Weighted cluster bounds for the spinless model with two repulsions on the honeycomb lattice at n = 1/2

Spinless fermions move on an infinite two-dimensional lattice with sites A and B in each cell. Each cell's bonds, with the far end's cell offset in brackets, are of two types:
  α: A–B, B–A(1,0), B–A(0,1), with t = 1, V = 4
  β (farther pairs): A–A(1,0), B–B(1,0), A–A(0,1), B–B(0,1), A–A(1,−1), B–B(1,−1), with t = 0, V = 2
Each site has nine bonds.

  H = Σ_bonds [−t T_ij + V q_i q_j],

with T_ij = c†_i c_j + h.c. and q_i = n_i − ½. There are n = 1/2 fermions per site, or 1 per cell, and e is the ground-state energy per site. How well do clusters of 2 to 14 sites bound e from below?

Bounds are rounded outwards (lower ones down, upper ones up). Unless stated otherwise, gaps and percentages come from the printed numbers.

Single bonds. First write H as a sum of two-site operators h.
  α, 3 per cell: h = −T_12 + 4 q_1 q_2. With N = 0 to 2 fermions the lowest levels are 1, −2 and 1.
  β, 6 per cell: h = 2 q_1 q_2. The levels are 0.5, −0.5 and 0.5.
The minima add, so e ≥ [3 × (−2) + 6 × (−0.5)]/2 = −4.5000.

Upper bounds come from trial states. Uncorrelated sites, filled at random, have energy 0. A Hartree–Fock state in a doubled cell (densities that differ by up to 0.76 on equivalent sites) gives e ≤ −1.2420. Separate strips holding 22/27 of the bonds, in matrix-product states of bond dimension 50, give e ≤ −1.2130. A gap is the distance from a lower bound to −1.2420, relative to the energy 1.2420 gained over the uncorrelated sites.

Anderson's clusters. Averaging a ground state over the lattice's symmetries keeps its energy and gives equivalent terms equal means. All sites are equivalent. So if a cluster operator h has the same total coefficient, for each type of term, as one cell of H, then 2e = ⟨h⟩, which is at least the lowest level λ of h over all sectors of particle number. Particle–hole symmetry makes a chemical potential unnecessary. A cluster's means refer to the lowest state of h, or to a mixture if there are several. The table gives the lower bound on e when each total is shared equally, and when the shares are optimized. Sites are named by position, so B10 is site B of cell (1,0).
row | sites | shape | bonds | largest sector | equal weights | optimized | gap | seconds
(a) | A00 B00 A01 | triangle | 2α 1β | 3 | −2.0491 | −2.0491 | 65% | <0.1
(b) | A00 B00 A01 A10 | complete graph | 3α 3β | 6 | −1.8661 | −1.8661 | 50% | <0.1
(c) | A01 B01 A10 B10 A11 | four triangles | 4α 4β | 10 | −1.9781 | −1.7808 | 43% | <0.1
(d) | A00 B00 A01 B01 A10 | five triangles | 4α 4β | 10 | −1.9348 | −1.6493 | 33% | <0.1
(e) | B00 A01 B01 A10 B10 A11 | eight triangles | 6α 6β | 20 | −1.7808 | −1.7808 | 43% | <0.1
(f) | A01 B01 A02 B10 A11 B11 | eight triangles | 5α 6β | 20 | −1.7426 | −1.5214 | 22% | <0.1
(g) | A00 B00 A01 B01 A10 B10 A11 | eleven triangles | 7α 8β | 35 | −1.6641 | −1.5946 | 28% | 0.2
(h) | A01 B01 A02 B02 B10 A11 B11 | ten triangles | 6α 8β | 35 | −1.8430 | −1.5190 | 22% | 0.2
(i) | A01 B01 A02 B02 B10 A11 B11 A12 | 14 triangles | 8α 10β | 70 | −1.6721 | −1.5073 | 21% | 0.3
(j) | A01 B01 A02 A10 B10 A11 B11 A20 | 13 triangles | 7α 10β | 70 | −1.7069 | −1.4877 | 20% | 0.2
(k) | A00 B00 A01 B01 A02 A10 B10 A11 A20 | 17 triangles | 9α 12β | 126 | −1.5583 | −1.5252 | 23% | 0.1
(l) | A01 B01 A02 A10 B10 A11 B11 A12 A20 | 15 triangles | 8α 12β | 126 | −1.7395 | −1.4756 | 19% | 0.5
(m) | B00 A01 B01 A02 B02 A10 B10 A11 B11 A12 | 20 triangles | 11α 14β | 252 | −1.6179 | −1.4975 | 21% | 0.5
(n) | A01 B01 A02 A10 B10 A11 B11 A12 A20 A21 | 19 triangles | 9α 15β | 252 | −1.6543 | −1.4504 | 17% | 0.3
(o) | A01 B01 A02 B02 A10 B10 A11 B11 A12 A20 B20 A21 | 27 triangles | 13α 19β | 924 | −1.5868 | −1.4279 | 15% | 2
(p) | A00 B00 A01 B01 A02 B02 A10 B10 A11 B11 A12 A20 B20 A21 | 34 triangles | 16α 23β | 3432 | −1.5239 | −1.4197 | 14% | 8
(q) | A01 B01 A02 B02 A10 B10 A11 B11 A12 B12 A20 B20 A21 B21 | 34 triangles | 15α 24β | 3432 | −1.6516 | −1.4122 | 14% | 4
With equal weights (c), (d), (h), (i), (j), (l), (m), (n), (o) and (q) each lose to some smaller cluster. Optimized, (f) with 6 sites beats every equal-weight row. At equal size, optimized (f) beats (e), (h) beats (g), (j) beats (i), (l) beats (k) and (n) beats (m) despite having fewer bonds.

Number the sites as listed, from 1. Row (c) has bonds α 12 25 34 45, β 13 15 24 35. Its optimized weights round to
  h = −1.04(T_12 + T_34)/2 − 1.96(T_25 + T_45)/2 + 3.83(q_1 q_2 + q_3 q_4)/2 + 8.17(q_2 q_5 + q_4 q_5)/2 + 1.57 q_1 q_3 + 7.84(q_1 q_5 + q_3 q_5)/2 + 2.59 q_2 q_4.
With 0, 1, 2, … fermions the lowest levels are about 6.00, −2.47, −3.562, −3.562, −2.47, 6.00. The proved minimum gives e ≥ −3.5616/2 = −1.7808.

Row (d) has bonds α 12 23 25 34, β 13 15 24 35. Its optimized weights round to
  h = −1.12(T_12 + T_25)/2 − 0.29 T_23 − 1.59 T_34 + 5.99(q_1 q_2 + q_2 q_5)/2 + 7.24 q_2 q_3 − 1.23 q_3 q_4 + 8.95(q_1 q_3 + q_3 q_5)/2 + 1.77 q_1 q_5 + 1.28 q_2 q_4.
The levels are about 6.00, −1.96, −3.299, −3.299, −1.96, 6.00. The proved minimum gives e ≥ −3.2987/2 ≥ −1.6494. A separate certificate, not shown, has less rounded coefficients, and its own minimum over all particle numbers gives −1.6493.

Row (f) has bonds α 12 23 25 45 56, β 13 15 24 26 35 46. Its optimized weights round to
  h = −2.61(T_12 + T_23 + T_45 + T_56)/4 − 0.39 T_25 + 5.29(q_1 q_2 + q_2 q_3 + q_4 q_5 + q_5 q_6)/4 + 6.71 q_2 q_5 + 1.65(q_1 q_3 + q_4 q_6)/2 + 10.35(q_1 q_5 + q_2 q_4 + q_2 q_6 + q_3 q_5)/4.
The levels are about 6.00, −1.81, −3.042, −3.043, −3.042, −1.81, 6.00. The proved minimum gives e ≥ −3.0433/2 ≥ −1.5217. A separate certificate with less rounded coefficients gives −1.5214.

Row (j) has bonds α 12 23 26 45 56 58 67, β 13 14 16 25 27 36 46 48 57 68. In its certificate, h is the sum over rows of the coefficient times the average of the operators.
operators | equal share | mean at equal shares (uncertified) | optimized coefficient, rounded
T_ij on α bonds, total −3:
  T_12, T_45 | 2/7 | 0.75 | −0.33
  T_23, T_58 | 2/7 | 0.46 | −0.32
  T_26, T_56 | 2/7 | 0.21 | −1.29
  T_67 | 1/7 | 0.54 | −1.06
q_i q_j on α bonds, total 12:
  q_1 q_2, q_4 q_5 | 2/7 | −0.19 | 2.75
  q_2 q_3, q_5 q_8 | 2/7 | −0.08 | 3.05
  q_2 q_6, q_5 q_6 | 2/7 | 0.01 | 6.67
  q_6 q_7 | 1/7 | −0.23 | −0.47
q_i q_j on β bonds, total 12:
  q_1 q_3, q_4 q_8 | 1/5 | 0.02 | 1.91
  q_1 q_4 | 1/10 | −0.07 | 0.24
  q_1 q_6, q_4 q_6 | 1/5 | −0.06 | 3.97
  q_2 q_5 | 1/10 | −0.08 | 1.16
  q_2 q_7, q_5 q_7 | 1/5 | −0.03 | 1
  q_3 q_6, q_6 q_8 | 1/5 | −0.15 | 3.72
The levels are about 6.00, −1.35, −2.43, −2.975, −2.975, −2.975, −2.43, −1.35, 6.00. The proved minimum gives e ≥ −2.9755/2 ≥ −1.4878. A separate certificate with less rounded coefficients gives −1.4877. Equal weights let ⟨T_12⟩ exceed ⟨T_26⟩ by 0.54, and the optimum brings both to about 0.50.

Reweighting (j) gains 0.2192, or 47% of its gap at equal weights. By the unrounded bounds of separate runs, reweighting only q_i q_j gives 97% of that gain and only T_ij gives 42%.

The gap 0.2457 of (j) splits among the terms of H by the difference of their uncertified means:
term | coefficient per site | mean in the bound | in the best trial state | part of the gap
T_ij on α bonds | −1.5 | 0.49576 | 0.30826 | 0.281
q_i q_j on α bonds | 6 | −0.08279 | −0.08015 | 0.016
q_i q_j on β bonds | 6 | −0.04122 | −0.04978 | −0.051

Result: −1.4122 ≤ e ≤ −1.2420, a gap of 14%. The lower bound comes from row (q), by a separate certificate that is not shown.